Weighted clusters for the spin-1 bilinear-biquadratic model on a bond-depleted square lattice, J = (0.2, 0.5, 1), b = 1.5

Spins 1 sit on an infinite square lattice with 1/3 of its bonds removed. Its 2D cell has three sites (A, B1, B2), and A(1,0) is A shifted by (1,0) cells. Each cell's four bonds form three symmetry classes:
class 1, J₁ = 0.2: A–A(1,0) (making chains)
class 2, J₂ = 0.5: B1–B2(0,1) (making dimers)
class 3, J₃ = 1: A–B1, A–B2 (making three-site paths)
H = Σ J [Sᵢ·Sⱼ + b (Sᵢ·Sⱼ)²] counts each bond once, with b = 1.5 and ħ = 1. Bound the ground-state energy per site, e.

Bounds are rounded outwards (lower ones down, upper ones up). Gaps and percentages come from the printed numbers.

Let c₁, c₂, c₃ be the means of ⟨S·S⟩ over each class and q₁, q₂, q₃ those of ⟨(S·S)²⟩ over each class. Then e = (1/15)c₁ + (1/6)c₂ + (2/3)c₃ + 0.1 q₁ + 0.25 q₂ + q₃. One bond has S·S = −2, −1, 1 at total spin 0, 1, 2, with levels 0.8, 0.1, 0.5 in class 1; 2, 0.25, 1.25 in class 2; 4, 0.5, 2.5 in class 3. Term by term, e ≥ (1/3) × 0.1 + (1/3) × 0.25 + (2/3) × 0.5 = 0.4500.

Any state bounds e from above. These repeat a unit along the given cell vectors, perhaps with commuting or disjoint gates on top, so that interval arithmetic can evaluate them on the infinite lattice.
optimized unit | repeated by | e ≤
six unentangled spins | (2,0) (0,1) | 1.35 + 10⁻⁶
one 9-site cluster | (3,0) (1,1) | 0.7712
two 9-site clusters joined by two 3-site gates | (5,−1) (1,1) | 0.7639

For Anderson's cluster bound, spread one cell's total couplings, 0.2 for c₁, 0.5 for c₂, 2 for c₃, 0.3 for q₁, 0.75 for q₂ and 3 for q₃, over the matching terms in a cluster, to make an operator W. Averaged over its symmetry copies, ⟨W⟩ = 3e in the ground state, so e ≥ λ/3 for its lowest eigenvalue λ. The weights can be tuned, and other terms added with weights that cancel over equivalent places, since neither changes that average. These are five of 23 clusters tried with tuned weights, each the best trade-off of bound and simplicity in its size range, except IV, picked as a weaker contrast:
I, B1 with its two neighbours and three further sites: B1, A, B2(0,1), B2, A(1,0), A(−1,0)
II, A with its four neighbours and two further sites: A, A(1,0), A(−1,0), B1, B2, B1(0,−1), B2(0,1)
III, B1 with its two neighbours and five further sites: B1, A, B2(0,1), A(0,1), B2, B1(0,−1), A(1,0), A(−1,0)
IV, a class-2 bond with its two neighbours and four further sites: B1, B2(0,1), A, A(0,1), A(1,0), A(−1,0), A(1,1), A(−1,1)
V, a class-1 bond with four of its six neighbours and four further sites: A, A(1,0), B1, B2, B1(1,0), B2(1,0), B1(0,−1), B2(0,1), B1(1,−1), B2(1,1)

The table has certified lower bounds on e, with the number of free weights in brackets. The gap is from a row's best bound to the best trial state's energy, relative to 1.0361, that state's depth below the infinite-temperature energy 1.8.
cluster | sites | bonds by class | equal weights | tuned weights | added pair terms | added four-site terms | gap | seconds
I | 6 | 2+1+2 | 0.7026 | 0.7051 (2) | 0.7060 (4) | 0.7060 (7) | 5.6% | 0.3
II | 7 | 2+2+2 | 0.7209 | none free | none free | none free | 4.2% | <0.1
III | 8 | 2+2+3 | 0.6975 | 0.7220 (6) | 0.7223 (16) | 0.7223 (44) | 4.0% | 42
IV | 8 | 4+1+2 | 0.6509 | none free | 0.6527 (2) | none free | 11% | 0.3
V | 10 | 1+4+4 | 0.7227 | none free | 0.7230 (2) | not run | 3.9% | 8
On V, tuned weights close none of the gap from 0.7227 and added pair terms 0.73%. The 7 sites of II beat the 8 of IV by 0.0682.

Number the sites of III from 1 to 8. Each row's terms share its weight evenly.
for | terms | equal weight | mean in a ground state of that W | tuned weight
c₁ | 2–7, 2–8 | 0.2 | −0.051 | 0.2
c₂ | 1–3 | 0.25 | −0.542 | 0.3
c₂ | 5–6 | 0.25 | −0.715 | 0.2
c₃ | 1–2 | 2/3 | −0.766 | 1
c₃ | 2–5 | 2/3 | −0.849 | 0.9
c₃ | 3–4 | 2/3 | −0.987 | 0.1
q₁ | 2–7, 2–8 | 0.3 | 1.131 | 0.3
q₂ | 1–3 | 0.375 | 1.070 | 0.45
q₂ | 5–6 | 0.375 | 1.026 | 0.3
q₃ | 1–2 | 1 | 1.016 | 1.5
q₃ | 2–5 | 1 | 1.009 | 1.3
q₃ | 3–4 | 1 | 1.000 | 0.2
Equal weights let c₃ be −0.987 on 3–4 but −0.766 on the equivalent 1–2. Tuning gives these two terms the weights 0.10 and 1.0, and both means become −0.888 in a mixture of the tuned W's lowest states. For total Sᶻ = 0, 1, 2, 3, 4, W's lowest levels are 2.1661, 2.1748, 2.1748, 2.2338, 2.2435, and no other sector goes below the least of them. With these rounded weights, interval Cholesky factorization proves W ≥ 2.1660, so e ≥ 0.7220.

The best lower bound is the table's entry for V with added pair terms, whose certificate isn't printed. So 0.7230 ≤ e ≤ 0.7639, which is 0.5861 to 0.6270 below the unentangled state's 1.35. Diagonalizing 12 sites with periods (4,0) (0,1) gives an uncertified 0.5471, which the lower bound rules out for the infinite lattice.
uncertified mean | optimum of cluster V | best trial state | difference × coefficient in e
c₁ | −0.0605 | 0.0000 | 0.0040
c₂ | −0.4648 | −0.1813 | 0.0473
c₃ | −0.8925 | −0.9489 | −0.0376
q₁ | 1.2372 | 1.3333 | 0.0096
q₂ | 1.0782 | 1.1624 | 0.0211
q₃ | 1.0063 | 1.0028 | −0.0035
The last column adds up to 0.0409, which is cluster V's gap.

Retuning cluster III, without added terms, at other values of b gives these bounds, beside some of its uncertified means:
b | e ≥ | q₁ | q₂ | q₃
0 | −1.2359 | 1.72 | 2.31 | 2.57
0.5 | −0.2778 | 1.47 | 1.60 | 1.45
1 | 0.2519 | 1.32 | 1.16 | 1.03
2 | 1.1843 | 1.17 | 1.04 | 1.00
2.5 | 1.6432 | 1.14 | 1.03 | 1.00
3.5 | 2.5560 | 1.11 | 1.02 | 1.00
Used as a trial state at another b, the original ground state has energy e + ((1/15)q₁ + (1/6)q₂ + (2/3)q₃)(b − 1.5), which can't be below that row's bound. Since e ≤ 0.7639, b = 1 gives (1/15)q₁ + (1/6)q₂ + (2/3)q₃ ≤ (0.2519 − 0.7639)/(−0.5) ≤ 1.024.